Ground state of 14 particles with the Coulomb repulsion 1/r in a 3D harmonic trap

14 identical classical particles move in 3 dimensions, each with the energy U = ρ²/2 at distance ρ from the centre. Each of the 91 pairs adds v = 1/r, with r the straight-line distance. Enclose the lowest energy E₀ over all configurations.

Bounds are rounded outwards (lower ones down, upper ones up). Gaps come from the printed bounds, and shares of the gap are rounded so that they add up.

The tangent in r² at r = 2.42 gives v ≥ 0.61983 − 0.03528r² (rounded outwards). As Σ_pairs r² ≤ 14 Σρ², each particle is left with U − 0.49392ρ² ≥ 0, and E₀ ≥ 56.40.

The best of 600 numerical descents (point group C2v), with its particles grouped by ρ, and with distances and energies from the unrounded positions:
particles | ρ | nearest r | ΣU | Σv within
1 | 0.009 | 1.751 | 4×10⁻⁵ | 0
13 | 1.76 to 1.78 | 1.57 to 1.77 | 20.319 | 33.286
Pairs between rows add 7.353. The total, verified and rounded up, gives E₀ ≤ 60.959.

Let K(x, x′) = Σ_m K_m(ρ, ρ′) P_m(cos γ), with Legendre polynomials of the angle γ at the centre. If each K_m is a positive semidefinite form in a few functions of ρ, then Σ_ij K, with i = j included, is a sum of squares. Subtracting it and sharing the one-body terms among the pairs gives E₀ ≥ 91 min [v − 2K(x, x′) + W(x) + W(x′)] with W = [U − K(x, x)]/13. With functions adapted to the trial configuration above, a semidefinite program picks K at sampled positions, and the minimum is then bounded rigorously on small cells, and far out by the growth of U. Its dual, the relaxed optimum, is a pair distribution that no configuration need have. The table gives its (uncertified) particle count and mean ρ in zones cut midway between the rows above. Gaps are relative to 14a|v′(a)| = 8.43, with a = 1.66 the median nearest distance.
functions for m = 0, 1, … | relaxed optimum | lower bound | gap | seconds
3 1 1 | 0.49 at 0.33, 13.51 at 1.65 | 58.73 | 26% | 5.6
4 2 1 1 1 | 0.03 at 0.34, 13.97 at 1.66 | 60.384 | 6.8% | 6.4
4 2 2 2 1 1 | 0.63 at 0.15, 13.37 at 1.74 | 60.874 | 1.0% | 6.8
5 3 3 2 2 2 1 1 | 0.96 at 0.01, 13.04 at 1.76 | 60.896 | 0.75% | 6.9
6 4 3 3 3 2 2 1 1 0 1 0 1 | 1 at ≈0, 13 at 1.77 | 60.901 | 0.69% | 7.0

A harmonic costs nothing on a thin shell where its own sum vanishes. On the trial's largest row, the unrounded angles give Σ_ij P_m(cos γ) = 0.0002, 0.02, 0.23, 0.1, 3.17, 44.34, 19.99, 5.71, 0.78, 11.02, 10.89, 23.87 for m = 1 to 12. Of the best kernel's gap of 0.058 (with shares from unrounded values), 45% is the trial's Σ_ij K, led by m = 5 (21%) and m = 3 (17%). Passing from sampled positions to whole cells loses 3%, and the rest is pairs above the minimum.

The number n of particles with ρ < 0.875 is 1 in the trial and 1 in the best kernel's relaxed optimum. Once n is fixed, pairs with two, one or no particles there can have separate minima. For n = 1 a new kernel gives 13 × 0.672311 + 78 × 0.66868 ≥ 60.897. One more kernel is made for n = 0 and one for n = 2 to 14 together (29 s in all), and each n takes the best bound from any kernel, the earlier ones included:
n | E, at least
0 | 60.943
1 | 60.901
2 | 61.098
3 | 61.322
4 to 14 | 61.552
Bounds above 60.959 rule out all but n = 0 and 1 for a ground state. In all, 60.901 ≤ E₀ ≤ 60.959, a gap of 0.69% against the tangent's 54%.